Raising a 2-RDM bound without knowing the answer: 6 electrons in 6 orbitals of the pentadienyl cation with its C4–C5 bond stretched to 1.60 Å

The pentadienyl cation (C₅H₇⁺, SMILES C=C[CH+]C=C, with its heavy atoms numbered from the left), with its C4–C5 bond stretched from 1.36 to 1.60 Å. Bond lengths in Å: C1–C2 1.36; C2–C3, C3–C4 1.40. We keep 6 electrons in 6 localized RHF/6-31G orbitals, and freeze the other 30. Filled in the mean field: 1 = σ(C1–C2), 2 = π(C1–C2–C3), 3 = π(C3–C4–C5). Empty: 4 = π*(C4–C5), 5 = π*(C1–C2), 6 = σ*(C1–C2).

H = Σ h_pq E_pq + ½ Σ (pq|rs)(E_pq E_rs − δ_qr E_ps), where E_pq = a_p†a_q + b_p†b_q, and a and b annihilate up and down electrons. Our bounds are for this finite model, defined by these rounded integrals, with h_pq = h_qp, (pq|rs) = (qp|rs) = (rs|pq) and all others zero. Repulsion integrals under 4 were replaced by their mean field. All energies are in millihartree.
h11 = −3075, h22 = −2297, h33 = −1719, h44 = −1296, h55 = −2039, h66 = −1826, h16 = 83, h23 = −67, h24 = 98, h25 = 79, h34 = −172, h35 = 71, h45 = −3
(11|11) = 752, (11|22) = 474, (11|33) = 179, (11|44) = 140, (11|55) = 509, (11|66) = 677, (22|22) = 414, (22|33) = 203, (22|44) = 157, (22|55) = 421, (22|66) = 462, (33|33) = 391, (33|44) = 359, (33|55) = 178, (33|66) = 182, (44|44) = 497, (44|55) = 140, (44|66) = 141, (55|55) = 496, (55|66) = 514, (66|66) = 662
(12|12) = 51, (15|15) = 25, (16|16) = 148, (23|23) = 12, (24|24) = 10, (25|25) = 117, (26|26) = 23, (34|34) = 96, (35|35) = 10, (45|45) = 5, (56|56) = 39
(11|23) = −10, (11|24) = −48, (11|25) = 10, (11|34) = 31, (11|35) = −36, (22|16) = −27, (22|23) = 6, (22|24) = −33, (22|25) = −30, (22|34) = 33, (22|35) = −24, (22|45) = 4, (33|16) = −18, (33|23) = 14, (33|24) = 18, (33|25) = −31, (33|34) = 43, (33|35) = 31, (33|45) = 16, (44|16) = −12, (44|23) = −10, (44|24) = 39, (44|25) = −21, (44|34) = −74, (44|35) = 32, (55|16) = 30, (55|23) = −9, (55|24) = −40, (55|25) = 39, (55|34) = 31, (55|35) = −37, (55|45) = −7, (66|16) = −7, (66|23) = −7, (66|24) = −46, (66|34) = 32, (66|35) = −35
(12|13) = −6, (12|14) = −9, (12|15) = 7, (12|26) = −6, (12|56) = 40, (13|56) = −5, (14|56) = −7, (15|26) = 22, (15|46) = −4, (15|56) = 10, (16|23) = −12, (16|25) = 99, (16|34) = −4, (16|35) = −12, (16|45) = −17, (23|25) = −17, (23|34) = 14, (24|34) = −15, (24|35) = 6, (25|34) = −6, (25|35) = −15, (25|45) = −20, (26|46) = −4, (34|35) = 4, (34|45) = 13, (35|45) = 5

We want a good lower bound on the energy E of the lowest singlet, and will compare with a trial state only at the end. The variational 2-RDM (two-electron reduced density matrix) lower bound, or bootstrap, is a semidefinite program. Its unknowns are the one- and two-body moments (expectation values), and it minimizes ⟨H⟩ under conditions that the true state meets. The moments that it finds, the minimizer, need not be those of any state. They can be taken real, and averaged over spin rotations and the changes of orbitals' signs that leave H unchanged. We start with the sum rules ⟨N⟩ = 6, ⟨E_pq N⟩ = 6⟨E_pq⟩ and ⟨S²⟩ = 0, and with ⟨O†O⟩ ≥ 0 for every O that removes two electrons (the P condition), adds two (Q) or moves one (G). At each step we try further conditions, going on to larger ones, up to a limit, if none gains much. We shortlist them by their results, and from that list keep the cheapest that gains at least nine tenths as much as the best.

For orbital 1, say, α1 = a1†a1, β1 = b1†b1, α1′ = 1 − α1, n1 = E11, m1 = 2 − n1, S1 is its spin, and s1 projects on single occupation. Numbers are computed in floating point unless they are called proved. Proved bounds are rounded outwards. Unproved energies and gains can be off by 1 in their last digit, as we round them so that they add up. Working uses the printed numbers, an expectation value given without working uses the unrounded moments, and a 0 may be a small number rounded.

Step 1. P, Q and G give −9392.924. We show a few of the moments, rounded, in units of 10⁻⁴.
moment | meaning | minimizer
n4 | electrons in π*(C4–C5) | 801
m3 | holes in π(C3–C4–C5) | 780
m2 | holes in π(C1–C2–C3) | 695
m3n4 | holes in π(C3–C4–C5) times electrons in π*(C4–C5) | 1441
m2n5 | holes in π(C1–C2–C3) times electrons in π*(C1–C2) | 1192
m1n6 | holes in σ(C1–C2) times electrons in σ*(C1–C2) | 241
S1·S2 | spin correlation of σ(C1–C2) and π(C1–C2–C3) | −52
S1·S6 | spin correlation of σ(C1–C2) and σ*(C1–C2) | −49
S3·S4 | spin correlation of π(C3–C4–C5) and π*(C4–C5) | −47
E43² | a pair from π(C3–C4–C5) to π*(C4–C5) | −3494
E52² | a pair from π(C1–C2–C3) to π*(C1–C2) | −3072
E61E52 | electrons from σ(C1–C2) to σ*(C1–C2) and from π(C1–C2–C3) to π*(C1–C2) | −1675

Erdahl's T1 condition is ⟨O†O + OO†⟩ ≥ 0 for any sum O of products of three annihilators. The three-body terms cancel. T2 is like T1, but for products of a creator followed by two annihilators. The negative eigenvalues of the whole T1 matrix, over spin orbitals, add up to −1047 in those units, with most weight on products of the orbitals 234 (11%), 145 (11%), 156 (10%) and 236 (8%). Those of T2 add up to −4838, led by 1†23 (3%), 5†34 (3%), 2†14 (3%) and 3†15 (3%).

To find the numbered tests, we scan thousands of simple inequalities at the minimizer, and pick a few that it breaks, favouring short ones with a large estimated gain.

(1) X = α5 + α6 − α1′ takes integer values, so X(X − 1) ≥ 0.
⟨½X(X − 1)⟩ = ⟨α1′ − α1′α5 − α1′α6 + α5α6⟩ = 81 − 27 − 76 + 12 = −10, which is impossible.

(2) The spin of σ(C1–C2) can't pair fully with π(C1–C2–C3) and σ*(C1–C2) at once. They have spin j ≤ 1, and its product with a spin ½ is at least −(j + 1)/2. So S1·(S2 + S6) ≥ −s1.
⟨s1 + S1·S2 + S1·S6⟩ = 80 + (−52) + (−49) = −21, which is impossible.

T2′ extends T2 by letting each of its two squares add its own single annihilators, on any of the same orbitals, to O. Three sets in braces give the orbitals for each of O's three factors. Doublet or quartet limits O to that spin. We can ask that a few orbitals have a positive reduced density matrix, with only the electron numbers and spins that the other orbitals can complete. Its higher moments are new unknowns, shared with any other condition on those orbitals. The Brillouin conditions are ⟨[H, E_pq]⟩ = 0, which holds in any eigenstate.
A condition's cost is its number of Lagrange multipliers: one for an equation or inequality, and r(r + 1)/2 for each spin block with r rows, which makes 2034 for P, Q and G. Its least eigenvalue is that of its matrix at the current minimizer, in the moments' units, with a row for each distinct product of operators. Its gain is the rise in the bound when we add it and solve again. A density matrix has a row for each allowed state. Higher moments are chosen to make the least eigenvalue as large as possible, even where kept conditions share them.
To search for good orbitals for a type of condition, we estimate the gains of many choices, solve with up to three of the most promising, and list the best. Other candidates may just take the orbitals of a numbered test. In all we solve with 16 conditions, and list 9.
condition | cost | least eigenvalue | gain
(2) alone | 1 | – | 0.170
doublet T2 on {2,4}†{1}{6} | 10 | −16 | 0.155
Brillouin conditions | 15 | – | 0.000
T1 on {1}{1,5}{2,6} | 24 | −23 | 0.284
(2) for every choice of orbitals | 60 | – | 0.307
density matrix of {1,5,6} | 105 | −1.7 | 0.763
T2′ on {2,4,5}†{1}{6} | 142 | −17 | 0.230
quartet T2 on {3,4,5}†{2,4,5}{3,4,5} | 171 | −25 | 0.633
density matrices of all pairs | 225 | −6.7 | 0.114
Nothing comes from the Brillouin conditions, since P, Q and G are the same in any orbitals, so that no rotation of the minimizer can lower its energy. We keep the density matrix of {1,5,6}, and the bound rises to −9392.161.

Step 2. From here on we mostly pick moments that have changed a lot, or that a test below depends on.
moment | meaning | last minimizer | minimizer
m1m3 | holes in σ(C1–C2) times holes in π(C3–C4–C5) | 179 | 270
m3n5 | holes in π(C3–C4–C5) times electrons in π*(C1–C2) | 163 | 221
S1·S2 | spin correlation of σ(C1–C2) and π(C1–C2–C3) | −52 | −28
S2·S4 | spin correlation of π(C1–C2–C3) and π*(C4–C5) | −28 | −9
E52² | a pair from π(C1–C2–C3) to π*(C1–C2) | −3072 | −3125

The negative eigenvalues of T1 add up to −1123, led by 235 (12%), 144 (10%), 146 (8%) and 236 (7%). Those of T2 add up to −5332, led by 3†14 (8%), 2†14 (4%), 4†36 (4%) and 1†23 (4%).

(3) This tests the amplitude for moving two electrons from π(C1–C2–C3) and π*(C4–C5) to π(C3–C4–C5) and π*(C1–C2) with the T1 operators u = a3a4b5, v = b2a3a5 and w = a2a4b4, writing (u,v) for ⟨u†v + vu†⟩.
(u,u) = ⟨α3α4β5 + α3′α4′β5′⟩ = ⟨α3′ − α3′α4 − α3′β5 + α4β5⟩ = 386 − 375 − 52 + 52 = 11
(v,v) = ⟨β2α3α5 + β2′α3′α5′⟩ = ⟨α5 + β2′α3′ − β2′α5 − α3′α5⟩ = 327 + 47 − 280 − 59 = 35
(w,w) = ⟨α2α4β4 + α2′α4′β4′⟩ = ⟨α2′ − α2′α4 − α2′β4 + α4β4⟩ = 335 − 50 − 44 + 349 = 590
(u,v) = ⟨a4†b5†b2a5⟩ = 19
(u,w) = ⟨a3†b5†b4a2⟩ = −99
(v,w) = 0
For O = 6u − 2v + w, (O,O) = 36(11) + 4(35) + 590 − 24(19) + 12(−99) − 4(0) = −518, which is impossible.

(4) X = α3′ + α6 + β6 − α1′ − β1′ takes integer values, so X(X − 1) ≥ 0.
⟨½X(X − 1)⟩ = ⟨α1′ + β1′ + α1′β1′ − α1′α3′ − β1′α3′ − α1′α6 − β1′α6 − α1′β6 − β1′β6 + α3′α6 + α3′β6 + α6β6⟩ = 80 + 80 + 41 − 65 − 70 − 74 − 42 − 42 − 74 + 48 + 54 + 40 = −24, which is impossible.

Braces limit O to some orbitals.
We solve with 11 conditions, and list 8.
condition | cost | least eigenvalue | gain
(4) alone | 1 | – | 0.008
(3) with any coefficients | 6 | −13 | 0.089
(4) for every choice of orbitals | 60 | – | 0.008
density matrix of {2,3,4} | 105 | −1.2 | 0.156
T2′ on {4,5}†{5}{2,4} | 115 | −6.9 | 0.008
T1 on {4,5}{2,4,5}{3,4,5} | 115 | −38 | 0.349
quartet T2 on {3,4,5}†{2,4,5}{3,4,5} | 171 | −30 | 0.371
T1 on {2,3,4,5} | 220 | −42 | 0.550
We keep T1 on {2,3,4,5}, and the bound rises to −9391.611.

Step 3.
moment | meaning | last minimizer | minimizer
m1n5 | holes in σ(C1–C2) times electrons in π*(C1–C2) | 114 | 109
m3n5 | holes in π(C3–C4–C5) times electrons in π*(C1–C2) | 221 | 78
n4n5 | electrons in π*(C4–C5) times electrons in π*(C1–C2) | 205 | 54
S2·S6 | spin correlation of π(C1–C2–C3) and σ*(C1–C2) | 20 | 21
E23E43 | electrons from π(C3–C4–C5) to π(C1–C2–C3) and from π(C3–C4–C5) to π*(C4–C5) | 21 | −6

The negative eigenvalues of T1 add up to −966, led by 145 (23%), 236 (22%), 144 (9%) and 336 (8%). Those of T2 add up to −4371, led by 3†14 (8%), 4†36 (8%), 2†14 (5%) and 1†23 (5%).

(5) This tests the amplitude for moving two electrons from π(C1–C2–C3) and π*(C1–C2) to σ(C1–C2) and σ*(C1–C2) with the T2 operators u = b5†a1a6 and v = b6†a2a6.
(u,u) = ⟨α1β5′α6 + α1′β5α6′⟩ = ⟨α6 + α1′β5 − α1′α6 − β5α6⟩ = 79 + 33 − 74 − 34 = 4
(v,v) = ⟨α2α6β6′ + α2′α6′β6⟩ = ⟨α6 − α2′α6 + α2′β6 − α6β6⟩ = 79 − 21 + 35 − 39 = 54
(u,v) = ⟨−a1†b6†b5a2⟩ = 18
For O = 4u − v, (O,O) = 16(4) + 54 − 8(18) = −26, which is impossible.

(6) W = 3 S1·S6 − 5 S2·S6 vanishes unless σ*(C1–C2) has an unpaired electron. If only orbital 1 has one too, W ≥ −9/4, and if only 2 has, W ≥ −5/4. If both have, W is −½ in the quartet and −3 or 4 in the doublets. So W ≥ −3 s6.
⟨3 s6 + 3 S1·S6 − 5 S2·S6⟩ = 3(78) + 3(−49) − 5(21) = −18, which is impossible.

We solve with 14 conditions, and list 9.
condition | cost | least eigenvalue | gain
(5) with any coefficients | 3 | −2.0 | 0.075
Brillouin conditions | 15 | – | 0.000
density matrix of {1,2,6} | 105 | −0.50 | 0.092
quartet T2 on {3,4,5}†{2,4,5}{3,4,5} | 171 | −0.65 | 0.002
density matrices of {1,2,6}, {1,3,4} and {3,4,6} | 315 | −4.4 | 0.118
doublet T2 on {2,3,4,5}†{1,6}{2,3} | 528 | −39 | 0.045
T2′ on {1,2,3}†{1,2}{5,6} | 673 | −34 | 0.141
T1 on {1,5,6}{1,2,3,5}{2,3,5,6} | 796 | −38 | 0.351
density matrix of {1,2,5,6} | 860 | −0.36 | 0.397
The last addition has cut the gain of quartet T2 on {3,4,5}†{2,4,5}{3,4,5} from 0.371 to 0.002. We keep the density matrix of {1,2,5,6}, and the bound rises to −9391.214.

Step 4.
moment | meaning | last minimizer | minimizer
m2 | holes in π(C1–C2–C3) | 656 | 639
m1n4 | holes in σ(C1–C2) times electrons in π*(C4–C5) | 252 | 219
m3n6 | holes in π(C3–C4–C5) times electrons in σ*(C1–C2) | 242 | 210
n4n6 | electrons in π*(C4–C5) times electrons in σ*(C1–C2) | 247 | 209
E61E52 | electrons from σ(C1–C2) to σ*(C1–C2) and from π(C1–C2–C3) to π*(C1–C2) | −1626 | −1659

The negative eigenvalues of T1 add up to −718, led by 145 (23%), 236 (23%), 144 (9%) and 336 (7%). Those of T2 add up to −3189, led by 3†14 (8%), 4†36 (7%), 1†23 (6%) and 3†15 (5%).

(7) This tests the amplitude for moving two electrons from σ(C1–C2) and π*(C1–C2) to π(C1–C2–C3) and σ*(C1–C2) with the T2 operators u = b3†a1a5, v = b3†a2a6 and w = b2†a2a6.
(u,u) = ⟨α1β3′α5 + α1′β3α5′⟩ = ⟨α1′ − α1′β3′ − α1′α5 + β3′α5⟩ = 79 − 60 − 19 + 15 = 15
(v,v) = ⟨α2β3′α6 + α2′β3α6′⟩ = ⟨α2′ − α2′β3′ − α2′α6 + β3′α6⟩ = 319 − 28 − 19 + 57 = 329
(w,w) = ⟨α2β2′α6 + α2′β2α6′⟩ = ⟨α2′ − α2′β2′ − α2′α6 + β2′α6⟩ = 319 − 248 − 19 + 32 = 84
(u,v) = ⟨a2†a6†a5a1⟩ = −111
(u,w) = 0
(v,w) = ⟨b3†b2α2′ − b3†b2α6⟩ = 43 − (−2) = 45
For O = 5u + 2v − w, (O,O) = 25(15) + 4(329) + 84 + 20(−111) − 10(0) − 4(45) = −625, which is impossible.

We solve with 23 conditions, and list 12. From a long list like this one we also drop some at random, but never the best of all.
condition | cost | least eigenvalue | gain
(7) with any coefficients | 6 | −22 | 0.016
Brillouin conditions | 15 | – | 0.001
density matrices of all pairs | 225 | 0.31 | 0.000
T1 on {1,5,6}{1,2,3,5}{2,3,5,6} | 796 | −30 | 0.052
density matrix of {2,3,4,5} | 860 | −0.13 | 0.142
quartet T2 on {1,4,5}†{1,3,4,5,6}{2,3,4,5,6} | 1035 | −28 | 0.068
T1 on {1,3,4}{1,3,6}{1,2,3,5} | 1039 | −36 | 0.076
T2′ on {1,2,3}†{3,4}{1,2,3,4} | 1110 | −69 | 0.036
density matrices of {1,2,3,4} and {2,3,4,5} | 1720 | −1.9 | 0.224
quartet T2 on {1,2,3,4,5,6}†{1,2,4,5}{2,4,5,6} | 1830 | −30 | 0.125
all of T1 | 2695 | −42 | 0.185
T2′ on {1,2,3,4,5,6}†{3,4,5,6}{3,4,5,6} | 6552 | −70 | 0.318
We keep T2′ on {1,2,3,4,5,6}†{3,4,5,6}{3,4,5,6}, and the bound rises to −9390.896.

Step 5.
moment | meaning | last minimizer | minimizer
m1m3 | holes in σ(C1–C2) times holes in π(C3–C4–C5) | 220 | 42
m3n6 | holes in π(C3–C4–C5) times electrons in σ*(C1–C2) | 210 | 27
n4n6 | electrons in π*(C4–C5) times electrons in σ*(C1–C2) | 209 | 27
E53 | an electron from π(C3–C4–C5) to π*(C1–C2) | 136 | 143
E61E25 | electrons from σ(C1–C2) to σ*(C1–C2) and from π*(C1–C2) to π(C1–C2–C3) | 353 | 346

The negative eigenvalues of T1 add up to −56, led by 146 (20%), 126 (17%), 235 (11%) and 136 (7%). Those of T2 add up to −274, led by 4†25 (5%), 2†25 (4%), 5†25 (4%) and 1†12 (4%).

We solve with 7 conditions, and list 6.
condition | cost | least eigenvalue | gain
density matrix of {2,3,4,5} | 860 | −0.12 | 0.121
density matrices of {1,2,3,4} and {2,3,4,5} | 1720 | −0.12 | 0.129
density matrices of {1,2,4,6} and {2,3,4,5} | 1720 | −0.15 | 0.133
all of T1 | 2695 | −9.5 | 0.084
quartet T2 on {1,2,4,5,6}†{1,3,4,5,6}{2,3,4,5,6} | 2850 | −4.3 | 0.053
T2′ on {1,2,3,4,5,6}†{1,2,3,4}{1,3,5,6} | 19371 | −11 | 0.164
We keep T2′ on {1,2,3,4,5,6}†{1,2,3,4}{1,3,5,6}, and the bound rises to −9390.732.

We stop here, as the conditions' gains have become small next to their total so far.

How much is still missing? The bound has risen by 2.192, while the sum of T2's negative eigenvalues, in units of 10⁻⁴, has gone from −4838 to −25. But that sum can't see what T2 itself misses, so a small one doesn't mean a small gap. To know, we need an upper bound.
A configuration lists the number of electrons in each orbital. The upper bound comes from a trial state, here the lowest singlet eigenvector, at −9390.448. Its main configurations, with their weights rounded down, are 222000 92.1%, 220200 3.0%, 202020 2.2%, 112011 0.75%, 221100 0.65%, 022002 0.28%. So the gap was 2.476 and is now 0.284, with 89% of it closed.

These five additions cost 27108. Leaving out each addition in turn would lose 0.000, 0.031, 0.044, 0.047 and 0.164. So the density matrix of {1,5,6} could now be dropped. For comparison, P, Q and G would leave 0.623 with all of T1 at a cost of 2695, or 0.057 with all of T2′ at a cost of 30201.

For the conditions that we kept, the Lagrange multipliers write H as a constant plus terms with nonnegative expectation values (a sum-of-squares certificate, too long to print). Rounding them and the trial state, checking in exact arithmetic and rounding the result outwards proves −9390.733 ≤ E ≤ −9390.448.
Evaluating the certificate in the trial state shows where the remaining gap is, rounded so as to add up: 0.021 in P, 0.010 in Q, 0.091 in G, 0.007 in T1 on {2,3,4,5}, 0.017 in the density matrix of {1,2,5,6}, 0.047 in T2′ on {1,2,3,4,5,6}†{3,4,5,6}{3,4,5,6} and 0.091 in T2′ on {1,2,3,4,5,6}†{1,2,3,4}{1,3,5,6}. The other condition has under 0.001.